Is the CCSD density matrix that of any state? Difluorovinylidene (C₂F₂) with C1–C2 at 2 Å, (8e, 7o)

The model geometry is planar C2v, with these bond lengths in Å: C1–F1, C1–F2 1.30; C1–C2 1.35. Angle: F1–C1–F2 114°. From there C1–C2 is set to 2 Å, the pieces moving rigidly. H is the Coulomb Hamiltonian of 8 electrons in the 7 natural orbitals of a ¹A₁ CASSCF/cc-pVDZ solution, with 11 inner orbitals (6 a₁, 1 a₂, 4 b₂) kept full. This finite model is defined by its integrals in double precision, and its lower bounds say nothing about the continuum.

Orbitals (C2v labels; main atomic weights):
1 (b₁): π(C–F); F 2p 89%, C1 2p 10%
2 (a₁): σ(C1–C2); C2 2s 86%, C1 2p 8%
3 (a₁): σ(C1–C2); C2 2p 41%, C1 2s 23%, C1 2p 22%
4 (b₁): π(C1–C2); C2 2p 63%, C1 2p 34%
5 (b₁): π*(C1–C2); C1 2p 55%, C2 2p 37%
6 (a₁): σ*(C1–C2); C2 2p 58%, C1 2s 22%
7 (b₂): C2 2p

The determinant Φ with occupations |2222000⟩ lies at −274.2615 hartree. E is H's lowest singlet eigenvalue, in millihartree (mEh) from there, and −E will be called the correlation energy. Which positivity conditions do the CCSD moments break, and does that take the CCSD energy below E?

Energy bounds are rounded outwards (lower ones down, upper ones up), and the Hartree–Fock, MP2, CCSD and CCSD(T) energies towards E. The bounds' gaps, and the percentages that follow, come from the printed numbers.

⟨H⟩ is linear in the one- and two-electron density matrices (the moments), so its minimum under conditions that every state obeys is a lower bound, here certified in interval arithmetic. The minimizing moments are called the optimum. With annihilators a, occupations n = a†a and their total N, ⟨B†B⟩ ≥ 0 for any linear combination B of monomials aa (D), a†a† (Q) or a†a (G). For aaa (T1) or a†aa (T2), the three-electron terms cancel in ⟨B†B + BB†⟩ ≥ 0. The moments are spin-invariant, and obey the sum rules ⟨X(N − 8)⟩ = ⟨XS_z⟩ = 0 for X = 1 or a†a.

Full CI (149 ¹A₁ functions) gives a state Ψ with the leading weights |2222000⟩ 0.800, |2220200⟩ 0.086, |2211110⟩ 0.043, |2202020⟩ 0.016, |2112002⟩ 0.010, |2022002⟩ 0.0099. Ψ proves E ≤ −155.255 and is numerically exact, so a lower bound's gap to that is its own slack. MP2, CCSD (iterated from the CISD amplitudes) and CCSD(T) are floating-point values for the same H, on the restricted Hartree–Fock solution that Φ relaxes to. Its HOMO–LUMO gap is 0.41 hartree. In mEh from Φ, it lies at −25.861, MP2 at −87.914, CCSD at −145.642 and CCSD(T) at −154.014.

The CCSD moments are symmetrized matrix elements between its left (Λ) and right states. They obey the sum rules and give its energy, but since the two states differ, squares need not be positive. Like the optima, they are uncertified. In this selection, n with no arrow counts both spins, and S is an orbital's spin.
rounded mean of | Ψ | CCSD | DQG+T1+T2 | DQG
n₁ | 1.999 | 1.999 | 1.999 | 1.999
n₂ | 1.951 | 1.953 | 1.950 | 1.936
n₃ | 1.873 | 1.894 | 1.867 | 1.860
n₄ | 1.744 | 1.819 | 1.745 | 1.711
n₅ | 0.259 | 0.181 | 0.258 | 0.275
n₆ | 0.116 | 0.099 | 0.121 | 0.125
n₇ | 0.058 | 0.053 | 0.060 | 0.093
a†₅↑a†₅↓a₄↓a₄↑ | −0.283 | −0.229 | −0.280 | −0.271
a†₆↑a†₆↓a₃↓a₃↑ | −0.143 | −0.120 | −0.146 | −0.151
a†₇↑a†₇↓a₂↓a₂↑ | −0.110 | −0.112 | −0.109 | −0.112
S₅·S₆ | −0.032 | −0.037 | −0.033 | −0.033
S₃·S₄ | −0.028 | −0.033 | −0.030 | −0.029

An eigenvalue is the least value of a condition's mean square over B with coefficients of norm 1. For the CCSD moments:
condition | eigenvalue | its operator B
D | −0.0023 | 0.83 a₅↓a₅↑ − 0.39 a₇↓a₇↑ − 0.33 a₆↓a₆↑ + 0.19 a₄↓a₄↑ + …
Q | −0.0023 | 0.90 a†₄↑a†₄↓ − 0.31 a†₃↑a†₃↓ + 0.21 a†₅↑a†₅↓ − 0.19 a†₂↑a†₂↓ + …
G | −0.0054 | 0.54 a†₃↑a₆↑ + 0.54 a†₃↓a₆↓ + 0.41 a†₄↑a₅↑ + 0.41 a†₄↓a₅↓ + 0.15 a†₂↑a₆↑ + …
T1 | −0.0036 | 0.55 a₅↓a₅↑a₃↑ − 0.53 a₆↑a₅↑a₄↓ + 0.37 a₆↑a₅↓a₄↑ + 0.35 a₅↓a₅↑a₂↑ − 0.21 a₅↓a₄↑a₃↑ + …
T2 | −0.0096 | 0.38 n₅↑a₄↑ − 0.35 a†₃↓a₆↓a₄↑ − 0.33 a†₃↑a₆↑a₄↑ − 0.32 a†₄↓a₅↓a₄↑ + 0.27 n₅↓a₄↑ + …

CCSD violates D, for example on orbitals 4 [π(C1–C2)], 5 [π*(C1–C2)] and 6 [σ*(C1–C2)]. Take B₁ = a₄↓a₄↑, B₂ = a₅↓a₅↑ and B₃ = a₆↓a₆↑.
rounded mean of | Ψ | CCSD
B₁†B₁ = n₄↑n₄↓ | 0.8468 | 0.8803
B₂†B₂ = n₅↑n₅↓ | 0.1041 | 0.0613
B₃†B₃ = n₆↑n₆↓ | 0.0319 | 0.0207
B₁†B₂ = a†₄↑a†₄↓a₅↓a₅↑ | −0.2827 | −0.2291
B₁†B₃ = a†₄↑a†₄↓a₆↓a₆↑ | −0.0394 | −0.0604
B₂†B₃ = a†₅↑a†₅↓a₆↓a₆↑ | 0.0186 | 0.0234
For B = B₁ + 4B₂ − 2B₃, the last column gives ⟨B†B⟩ = 0.8803 + 16×0.0613 + 4×0.0207 − 8×0.2291 + 4×0.0604 − 16×0.0234 = −0.0217, against 0.2384 in Ψ.

CCSD violates Q, for example on orbitals 4 [π(C1–C2)], 5 [π*(C1–C2)] and 6 [σ*(C1–C2)]. Take B₁ = a†₆↑a†₆↓, B₂ = a†₅↑a†₅↓ and B₃ = a†₄↑a†₄↓.
rounded mean of | Ψ | CCSD
B₁†B₁ = (1−n₆↑)(1−n₆↓) = 1 − n₆↑ − n₆↓ + n₆↑n₆↓ | 0.9160 | 0.9216
B₂†B₂ = (1−n₅↑)(1−n₅↓) = 1 − n₅↑ − n₅↓ + n₅↑n₅↓ | 0.8452 | 0.8799
B₃†B₃ = (1−n₄↑)(1−n₄↓) = 1 − n₄↑ − n₄↓ + n₄↑n₄↓ | 0.1024 | 0.0610
B₁†B₂ = a₆↓a₆↑a†₅↑a†₅↓ = a†₅↑a†₅↓a₆↓a₆↑ | 0.0186 | 0.0234
B₁†B₃ = a₆↓a₆↑a†₄↑a†₄↓ = a†₄↑a†₄↓a₆↓a₆↑ | −0.0394 | −0.0604
B₂†B₃ = a₅↓a₅↑a†₄↑a†₄↓ = a†₄↑a†₄↓a₅↓a₅↑ | −0.2827 | −0.2291
For B = B₁ + 3B₂ + 12B₃, the last column gives ⟨B†B⟩ = 0.9216 + 9×0.8799 + 144×0.0610 + 6×0.0234 − 24×0.0604 − 72×0.2291 = −0.1797, against 2.0800 in Ψ.

CCSD violates G, for example on orbitals 4 [π(C1–C2)] and 7 [C2 2p]. For B = a†₄↑a₇↑, B†B = (1−n₄↑)n₇↑ = n₇↑ − n₄↑n₇↑ has the mean 0.0043 in Ψ, but −0.0006 in CCSD.

CCSD violates T1, for example on orbitals 1 [π(C–F)], 4 [π(C1–C2)], 5 [π*(C1–C2)] and 6 [σ*(C1–C2)]. Take B₁ = a₄↓a₄↑a₁↑, B₂ = a₅↓a₅↑a₁↑ and B₃ = a₆↓a₆↑a₁↑ (braces are anticommutators).
rounded mean of | Ψ | CCSD
{B₁†, B₁} = n₁↑n₄↑n₄↓ + (1−n₁↑)(1−n₄↑)(1−n₄↓) = 1 − n₁↑ − n₄↑ − n₄↓ + n₁↑n₄↑ + n₁↑n₄↓ + n₄↑n₄↓ | 0.8464 | 0.8799
{B₂†, B₂} = n₁↑n₅↑n₅↓ + (1−n₁↑)(1−n₅↑)(1−n₅↓) | 0.1037 | 0.0610
{B₃†, B₃} = n₁↑n₆↑n₆↓ + (1−n₁↑)(1−n₆↑)(1−n₆↓) | 0.0322 | 0.0210
{B₁†, B₂} = [n₁↑ + (1−n₁↑)]a†₄↑a†₄↓a₅↓a₅↑ = a†₄↑a†₄↓a₅↓a₅↑ | −0.2827 | −0.2291
{B₁†, B₃} = [n₁↑ + (1−n₁↑)]a†₄↑a†₄↓a₆↓a₆↑ = a†₄↑a†₄↓a₆↓a₆↑ | −0.0394 | −0.0604
{B₂†, B₃} = [n₁↑ + (1−n₁↑)]a†₅↑a†₅↓a₆↓a₆↑ = a†₅↑a†₅↓a₆↓a₆↑ | 0.0186 | 0.0234
For B = B₁ + 4B₂ − 2B₃, the last column gives ⟨B†B + BB†⟩ = 0.8799 + 16×0.0610 + 4×0.0210 − 8×0.2291 + 4×0.0604 − 16×0.0234 = −0.0257, against 0.2328 in Ψ.

CCSD violates T2, for example on orbitals 4 [π(C1–C2)], 5 [π*(C1–C2)] and 6 [σ*(C1–C2)]. Take B₁ = a†₄↓a₅↑a₄↑ and B₂ = a†₆↓a₆↑a₅↑.
rounded mean of | Ψ | CCSD
{B₁†, B₁} = n₄↑(1−n₄↓)n₅↑ + (1−n₄↑)n₄↓(1−n₅↑) = n₄↓ − n₄↑n₄↓ + n₄↑n₅↑ − n₄↓n₅↑ | 0.0148 | 0.0150
{B₂†, B₂} = n₅↑n₆↑(1−n₆↓) + (1−n₅↑)(1−n₆↑)n₆↓ | 0.0050 | 0.0044
{B₁†, B₂} = −[n₅↑ + (1−n₅↑)]a†₄↑a†₆↓a₆↑a₄↓ = −a†₄↑a†₆↓a₆↑a₄↓ | −0.0063 | −0.0094
In the last column the cross term's size exceeds the Cauchy–Schwarz limit √(0.0150×0.0044) = 0.0081. For B = B₁ + 2B₂, ⟨B†B + BB†⟩ = 0.0150 + 4×0.0044 − 4×0.0094 = −0.0050, against 0.0096 in Ψ.

The lower bounds L are:
conditions | L | gap over −E | seconds
DQ | −680.639 | 338% | 0.03
DQG | −170.391 | 9.7% | 0.06
DQG+T1 | −161.192 | 3.8% | 0.1
DQG+T1+T2 | −156.445 | 0.77% | 0.6
Each comes with an identity ⟨H⟩ − L = a sum of squares, which holds for any moments that obey the sum rules. Split by condition, the certificates found give, in mEh:
certificate | moments | D | Q | G | T1 | T2 | rounding | ⟨H⟩ − L
DQ | Ψ | 146.275 | 379.108 | – | – | – | 0.001 | 525.384
DQ | CCSD | 156.401 | 378.596 | – | – | – | 0.000 | 534.997
DQG | Ψ | 0.737 | 2.840 | 11.557 | – | – | 0.002 | 15.136
DQG | CCSD | 2.143 | 3.861 | 18.745 | – | – | 0.000 | 24.749
DQG+T1 | Ψ | 0.045 | 1.119 | 2.668 | 2.104 | – | 0.001 | 5.937
DQG+T1 | CCSD | 0.099 | 1.803 | 10.243 | 3.404 | – | 0.001 | 15.550
DQG+T1+T2 | Ψ | 0.031 | 0.046 | 0.021 | 0.017 | 1.075 | 0.000 | 1.190
DQG+T1+T2 | CCSD | 0.146 | 0.398 | 0.166 | 0.022 | 10.071 | 0.000 | 10.803

CCSD is at least 9.613 mEh above E (about 6.2% of −E), although no state has its moments. CCSD(T) is at least 1.241 mEh above E (about 0.80% of −E). MP2 is at least 67.341 mEh above E (about 43% of −E).